The one-dimensional exponential model of H₄⁺

Three electrons on a continuous line repel by w(r) = exp(−r/3), in atomic units. Fixed nuclei of charges 1, 1, 1 and 1 at x = −3, −0.5, 1.5 and 3 attract each with v(x) = −exp(−|x + 3|/3) − exp(−|x + 0.5|/3) − exp(−|x − 1.5|/3) − exp(−|x − 3|/3). E is the lowest quartet. Nuclear repulsion is not included.

Bounds, including those on v and orbital energies, are rounded outwards (lower ones down, upper ones up). Gaps come from the printed numbers.

Cutting the line at ±11 with Neumann conditions can only lower E, and v ≥ −0.143 outside. With one, two or three electrons out there, their repulsion dropped and the rest bounded as below, the energy is at least −3.463 − 0.143 = −3.606, −2.088 − 2 × 0.143 = −2.374 or −3 × 0.143 = −0.429. So a lower bound for |x| < 11 holds on the whole line, up to −3.606.

At the nuclei, v(−3) = −1 − exp(−5/6) − exp(−1.5) − exp(−2) = −1.793, v(−0.5) = −exp(−5/6) − 1 − exp(−2/3) − exp(−7/6) = −2.259, v(1.5) = −exp(−1.5) − exp(−2/3) − 1 − exp(−0.5) = −2.343 and v(3) = −exp(−2) − exp(−7/6) − exp(−0.5) − 1 = −2.053. Inside the cuts, orbitals 1 to 5 have energies of at least −2.088, −1.762, −1.438, −1.133, −0.810. Dropping w gives E ≥ −2.088 − 1.762 − 1.438 = −5.288.

A preliminary trial state gives E ≤ −4.22. Bazley's inequality w ≥ P[P(w + c)⁻¹P]⁻¹P − c holds for any projection P and shift c > 0. If P keeps the orbital products with energy under the cutoff −4.22 + 3c, all others stay at or above −4.22, and a finite matrix gives the bound. Projected singly, the pairs in the orbitals (1,2,3), even or odd under exchange, would trade means for harmonic means:
pair | number | ⟨w⟩ | 1/⟨1/(w + 0.02)⟩ − 0.02
(1,2) odd | 1 | 0.542 − 0.119 ≈ 0.423 | 0.364
(1,3) odd | 1 | 0.451 − 0.045 ≈ 0.406 | 0.341
(2,3) odd | 1 | 0.459 − 0.120 ≈ 0.339 | 0.235
First order is about −5.288 + 0.423 + 0.406 + 0.339 ≈ −4.120. The cutoff −4.16 keeps eight quartets and gives −4.242. The best trial state's main configurations in the first eight orbitals have these uncertified weights.
orbitals | energy | in that matrix's lowest state | in the best trial state
(1,2,3) | −2.088 − 1.762 − 1.438 = −5.288 | 0.8449 | 0.8396
(1,3,4) | −2.088 − 1.438 − 1.133 = −4.659 | 0.0871 | 0.0880
(1,2,5) | −2.088 − 1.762 − 0.810 = −4.660 | 0.0498 | 0.0517
(1,2,4) | −2.088 − 1.762 − 1.133 = −4.983 | 0.0157 | 0.0152
(2,3,4) | −1.762 − 1.438 − 1.133 = −4.333 | 0.0020 | 0.0021
(1,4,5) | −2.088 − 1.133 − 0.810 = −4.031 | left out | 0.0007
(3,4,5) | −1.438 − 1.133 − 0.810 = −3.381 | left out | 0.0006
all others | – | 0.0005 | 0.0021

Rayleigh–Ritz with walls at ±11 gives upper bounds, and gaps are relative to w's effect, 1.07.
c | cutoff | Neumann states | lower | upper | gap | time
0.02 | −4.16 | 8 | −4.242 | −4.218 | 2.2% | 60 ms
0.2 | −3.62 | 21 | −4.2246 | −4.2195 | 0.48% | 70 ms
0.5 | −2.72 | 69 | −4.22251 | −4.22181 | 0.065% | 80 ms
1 | −1.22 | 242 | −4.22217 | −4.22200 | 0.016% | 0.13 s
2 | 1.78 | 897 | −4.222070 | −4.222041 | 0.0027% | 0.62 s
So −4.222070 ≤ E ≤ −4.222041. The trial state has ⟨Σw⟩ ≈ 0.965 and largest natural occupations 1.000, 0.997, 0.997, 0.003, with 0.87, 0.74, 0.60 and 0.79 electrons nearest to x = −3, −0.5, 1.5 and 3.

Moving the four nuclei gives:
spacings | nuclear repulsion | that plus E
1.5, 1, 0.5 | 3.5786 | [−1.29344, −1.29328]
2, 1.5, 1 | 2.8056 | [−1.74990, −1.74979]
2.5, 2, 1.5 | 2.2244147 | [−1.997656, −1.997626]
3, 2.5, 2 | 1.7810 | [−2.11958, −2.11948]
4, 3.5, 3 | 1.1697 | [−2.18073, −2.18069]
The total falls at each step outwards.